Ground-state bootstrap of a loop of four Josephson junctions

Superconducting islands 1, 2 and 3 and the ground, 0, are joined by the junctions 1–0, 1–2, 2–3 (flux phase π/2) and 3–0. A junction of the default area, 1, has capacitance C and Josephson energy 10, in units of e²/2C. A further capacitance 2C joins each of 1–0, 2–0 and 3–0. H = 4nᵀc⁻¹n + V, where c is the capacitance matrix in units of C, nⱼ = −i ∂/∂φⱼ counts Cooper pairs, with no cut-off, and
  V = −10 cos φ₁ − 10 cos φ₃ − 10 cos(φ₁ − φ₂) + 10 sin(φ₂ − φ₃).
Bound the ground energy E₀ on both sides.

Bounds, including derived ones, are rounded outwards (lower ones down, upper ones up). Gaps and growth factors come from the printed numbers.

Here c = [4, −1, 0; −1, 4, −1; 0, −1, 4], so the charging energy is (15n₁² + 8n₁n₂ + 2n₁n₃ + 16n₂² + 8n₂n₃ + 15n₃²)/14. For an angle θ, write i[H, θ] = 2κm with [θ, m] = i, and V′ = i[m, V]. The stationarity of m sin tθ is the recursion 2κt⟨m cos tθ m⟩ = ⟨V′ sin tθ⟩ − ½κt³⟨cos tθ⟩. For instance, at t = 1:
  θ = φ₁: κ = 15/14, m = (15n₁ + 4n₂ + n₃)/15, V′ = (30 sin φ₁ + 2 sin φ₃ + 22 sin(φ₁ − φ₂) + 6 cos(φ₂ − φ₃))/3
    ⟨m cos θ m⟩ = (420 − 45⟨cos φ₁⟩ + 308⟨cos φ₂⟩ − 420⟨cos 2φ₁⟩ − 28⟨cos(φ₁ + φ₃)⟩ + 28⟨cos(φ₁ − φ₃)⟩ − 308⟨cos(2φ₁ − φ₂)⟩ + 84⟨sin(φ₁ + φ₂ − φ₃)⟩ + 84⟨sin(φ₁ − φ₂ + φ₃)⟩)/180
  θ = φ₁ − φ₂: κ = 23/14, m = (11n₁ − 12n₂ − 3n₃)/23, V′ = (110 sin φ₁ − 30 sin φ₃ + 230 sin(φ₁ − φ₂) − 90 cos(φ₂ − φ₃))/23
    ⟨m cos θ m⟩ = (3220 + 1540⟨cos φ₂⟩ − 1260⟨sin(φ₁ − φ₃)⟩ − 529⟨cos(φ₁ − φ₂)⟩ − 1540⟨cos(2φ₁ − φ₂)⟩ + 420⟨cos(φ₁ − φ₂ + φ₃)⟩ − 420⟨cos(φ₁ − φ₂ − φ₃)⟩ − 3220⟨cos(2φ₁ − 2φ₂)⟩ − 1260⟨sin(φ₁ − 2φ₂ + φ₃)⟩)/2116

For a real periodic F, H is the local energy ε = (H exp F)/exp F plus a positive form in the operators ∂ⱼ − ∂ⱼF. Take
  F = 1.5 cos φ₁ + 1.5 cos φ₃ + 1.3 cos(φ₁ − φ₂) − 1.3 sin(φ₂ − φ₃)
  ∂₁F = −1.5 sin φ₁ − 1.3 sin(φ₁ − φ₂)
  ∂₂F = 1.3 sin(φ₁ − φ₂) − 1.3 cos(φ₂ − φ₃)
  ∂₃F = −1.5 sin φ₃ + 1.3 cos(φ₂ − φ₃)
  ε = (−14524 − 23500 cos φ₁ − 4290 cos φ₂ + 4290 sin φ₂ − 23500 cos φ₃ + 3375 cos 2φ₁ + 450 cos(φ₁ + φ₃) − 450 cos(φ₁ − φ₃) + 3042 sin(φ₁ − φ₃) − 22020 cos(φ₁ − φ₂) + 22020 sin(φ₂ − φ₃) + 3375 cos 2φ₃ + 4290 cos(2φ₁ − φ₂) − 1170 sin(φ₁ + φ₂ − φ₃) − 1170 cos(φ₁ − φ₂ + φ₃) − 1170 sin(φ₁ − φ₂ + φ₃) + 1170 cos(φ₁ − φ₂ − φ₃) − 4290 sin(φ₂ − 2φ₃) + 3887 cos(2φ₁ − 2φ₂) + 3042 sin(φ₁ − 2φ₂ + φ₃) − 3887 cos(2φ₂ − 2φ₃))/2800
A sum of squares proves ε ≥ −30.2, so E₀ ≥ −30.2.

At level L, an operator O combines products of up to L of V's exponentials, and of up to L − 1 with one nⱼ. Every state has ⟨O†O⟩ ≥ 0, and the ground state is stationary and has ⟨O†[H, O]⟩ ≥ 0 too. The least and greatest ⟨H⟩ that they allow bound E₀, by exactly checked semidefinite duals. The gap is from the lower bound to the best trial energy, relative to the zero-point energy, E₀ − min V ≈ 8.24.

L | operators | lower, from ⟨O†O⟩ alone | lower | upper | gap | seconds
1 | 12 | −29.16 | −29.11 | none | 0.048 | 0.1
2 | 62 | −28.7243 | −28.7195 | −21.38 | 1.5×10⁻⁴ | 32

Trial states give E₀ ≤ −27.77 (a product state) and E₀ ≤ −28.7183 (all |nⱼ| ≤ 9). With constraints left out at level 2:

restriction | lower | distance from the best trial energy grows by
⟨O†[H, O]⟩ ≥ 0 only at level 1, stationarity kept | −28.7238 | ×4.6
no new operator uses φ₁ − φ₂ | −28.7231 | ×4.0
no new operator uses φ₃ | −28.7234 | ×4.3

The constraints bound other means too. The last two columns are uncertified.

mean of | certified at level 2, with ⟨H⟩ ≤ the trial energy | an optimum of ⟨O†O⟩ ≥ 0 at level 1 | product state
cos φ₁ | [0.83141, 0.83162] | 0.83 | 0.85
cos(φ₁ − φ₂) | [0.80338, 0.80363] | 0.81 | 0.76
sin(φ₂ − φ₃) | [−0.80363, −0.80338] | −0.81 | −0.76
cos φ₃ | [0.83141, 0.83162] | 0.83 | 0.85

With a flux phase of 0 on junction 2–3 instead, level 2 and a trial state put E₀ in [−31.4133, −31.4122], lower by at least 2.69. With a flux phase of π on junction 2–3 instead, level 2 and a trial state put E₀ in [−21.210, −21.165], higher by at least 7.50. The harmonic approximation min V + ½Σω, with min V ≈ −36.955 and ω ≈ 4.09, 6.08, 6.83, gives −28.455, which is provably too high.